Bounds on the spin states of a ligand-bridged ring of four spin-1/2 ions, with a hole

The cluster has eight orbitals and 11 electrons, with model parameters in eV:
- ions A, B, C and D: orbital d₁ at ε = 2; U = 3
- ligands L, M, P and Q: orbital p at ε = 0; no interaction
Each atom has Σ εᵢnᵢ + U Σ nᵢ↑nᵢ↓. The hopping −t Σσ (c†ᵢσ cⱼσ + h.c.) has t = 1.5 for A(d₁)–L(p), B(d₁)–L(p), B(d₁)–M(p), C(d₁)–M(p), C(d₁)–P(p), D(d₁)–P(p), D(d₁)–Q(p) and A(d₁)–Q(p).

E(S) is this finite model's lowest energy with total spin S, measured from 6 eV, the rounded minimum without hopping. Which spin is lowest, and how much of the Hilbert space does a proof need?

Bounds are rounded outwards (lower ones down, upper ones up, after a tiny safety margin that can shift even round values). Differences and percentages come from the printed numbers.

Write n(s) for an atom with n electrons and spin s. The atomic multiplets used below are
- A, B, C and D: 0(0) at 0; 1(1/2) at 2; 2(0) at 7
- L, M, P and Q: 0 for any filling

Sort the states of spin S into classes by the multiplet on each atom, merging classes that differ by a symmetry of the bond pattern. If a state's parts have lengths xₖ, then ⟨H⟩ ≥ Σ fₖxₖ² − 2Σ τₖₗxₖxₗ, where fₖ is class k's atomic energy and τₖₗ, for l < k, is the norm of the hopping between two classes. So this comparison matrix's lowest eigenvalue bounds E(S) from below. The matrix has 72 classes for S = 1/2 and 48 classes for S = 3/2, of which the table lists the main ones.

class | A L B M C P D Q | f | τ to earlier rows, S = 1/2 | τ to earlier rows, S = 3/2 | x² at the bound, S = 1/2 | true weight
1 | 1(1/2) 2(0) 1(1/2) 2(0) 1(1/2) 2(0) 0(0) 2(0) | 0 | – | – | 0.234 | 0.313
2 | 1(1/2) 2(0) 1(1/2) 2(0) 1(1/2) 2(0) 1(1/2) 1(1/2) | 2 | 3.59 to 1 | 3.67 to 1 | 0.196 | 0.243
3 | 2(0) 2(0) 0(0) 2(0) 1(1/2) 2(0) 0(0) 2(0) | 3 | – | no such state | 0.026 | 0.015
4 | 2(0) 2(0) 1(1/2) 2(0) 0(0) 2(0) 0(0) 2(0) | 3 | – | no such state | 0.021 | 0.012
5 | 2(0) 2(0) 0(0) 2(0) 1(1/2) 2(0) 1(1/2) 1(1/2) | 5 | 2.12 to 1, 3.00 to 3 | 2.12 to 1 | 0.085 | 0.072
6 | 2(0) 2(0) 1(1/2) 1(1/2) 1(1/2) 2(0) 0(0) 2(0) | 5 | 3.00 to 3, 2.12 to 4 | – | 0.029 | 0.014
7 | 2(0) 2(0) 1(1/2) 2(0) 0(0) 2(0) 1(1/2) 1(1/2) | 5 | 2.12 to 1, 2.12 to 4 | 2.12 to 1 | 0.063 | 0.056
8 | 2(0) 2(0) 1(1/2) 2(0) 1(1/2) 2(0) 0(0) 1(1/2) | 5 | 2.12 to 1 | 2.12 to 1 | 0.032 | 0.037
9 | 2(0) 1(1/2) 1(1/2) 2(0) 1(1/2) 2(0) 1(1/2) 1(1/2) | 7 | 3.00 to 2, 3.00 to 5 | 2.96 to 2, 2.12 to 5 | 0.050 | 0.043
10 | 2(0) 2(0) 1(1/2) 1(1/2) 1(1/2) 2(0) 1(1/2) 1(1/2) | 7 | 2.12 to 2, 2.12 to 5, 2.12 to 6, 2.12 to 7 | 2.12 to 2, 2.12 to 5, 2.12 to 6, 2.12 to 7 | 0.062 | 0.048
11 | 2(0) 2(0) 1(1/2) 2(0) 1(1/2) 1(1/2) 1(1/2) 1(1/2) | 7 | 2.12 to 2, 2.12 to 7, 2.12 to 8 | 2.12 to 2, 2.12 to 7, 2.12 to 8 | 0.044 | 0.037
12 | 2(0) 2(0) 1(1/2) 2(0) 1(1/2) 2(0) 1(1/2) 0(0) | 7 | 2.60 to 2, 1.50 to 8 | 2.60 to 2, 1.50 to 8 | 0.019 | 0.022
13 | 2(0) 2(0) 0(0) 2(0) 1(1/2) 1(1/2) 2(0) 1(1/2) | 10 | 1.50 to 5, 1.50 to 6, 1.50 to 7 | 1.50 to 5, 1.50 to 6, 1.50 to 7 | 0.012 | 0.008
14 | 2(0) 2(0) 1(1/2) 1(1/2) 2(0) 1(1/2) 1(1/2) 1(1/2) | 12 | 2.12 to 9, 1.50 to 10, 1.50 to 11 | 2.12 to 9, 1.50 to 10, 1.50 to 11 | 0.011 | 0.007
the rest | … | … | … | … | 0.116 | 0.073

With their entries unrounded, the whole matrices' lowest eigenvalues are at least −6.449 and −5.809. Next, keep all states below a cut in f. Alone they give an upper bound. Keeping their coupling to the rest, whose own block is replaced by floors from its comparison matrix, gives a lower bound. For S = 1/2 the cuts keep 8, 28, 136, 312 and 848 of 1008 states. The last row is a verified diagonalization, and the others took 6.2 s in all.

method | E(1/2) | E(3/2)
classes by charge alone | ≥ −6.449 | ≥ −5.809
classes by multiplet | ≥ −6.449 | ≥ −5.809
cut at 1 eV | [−6.449, 0.001] | [−5.809, 0.001]
cut at 3 eV | [−6.449, −2.727] | [−5.809, −2.807]
cut at 6 eV | [−6.449, −3.819] | [−5.809, −3.839]
cut at 10 eV | [−6.079, −5.041] | [−5.630, −5.008]
cut at 16 eV | [−5.753, −5.672] | [−5.433, −5.408]
all states | [−5.7394, −5.7393] | [−5.4288, −5.4287]

For S = 1/2 the multiplet bound misses the last row's upper end by 0.7097 eV, or 12% of |E(1/2)|, which measures the gain from hopping. Making the true state's couplings between classes all negative changes nothing, so the slack comes from its parts not attaining the norms and floors. The ground state is a doublet, as the same diagonalization puts the spins not shown at or above −0.97 eV, and the quartet is 310.5 to 310.7 meV higher. Given its upper bound, the rows down to the cut at 10 eV already exclude the other spin shown.

With every hopping scaled, the bound by multiplet and a Lanczos vector give these brackets.

factor | E(1/2) | E(3/2) | width/|E(1/2)|
0.25 | [−0.5332, −0.5238] | [−0.5404, −0.5355] | 1.8%
0.5 | [−1.915, −1.811] | [−1.864, −1.812] | 5.7%
1.5 | [−12.232, −10.757] | [−10.719, −9.734] | 14%
2 | [−18.481, −16.287] | [−16.094, −14.361] | 13%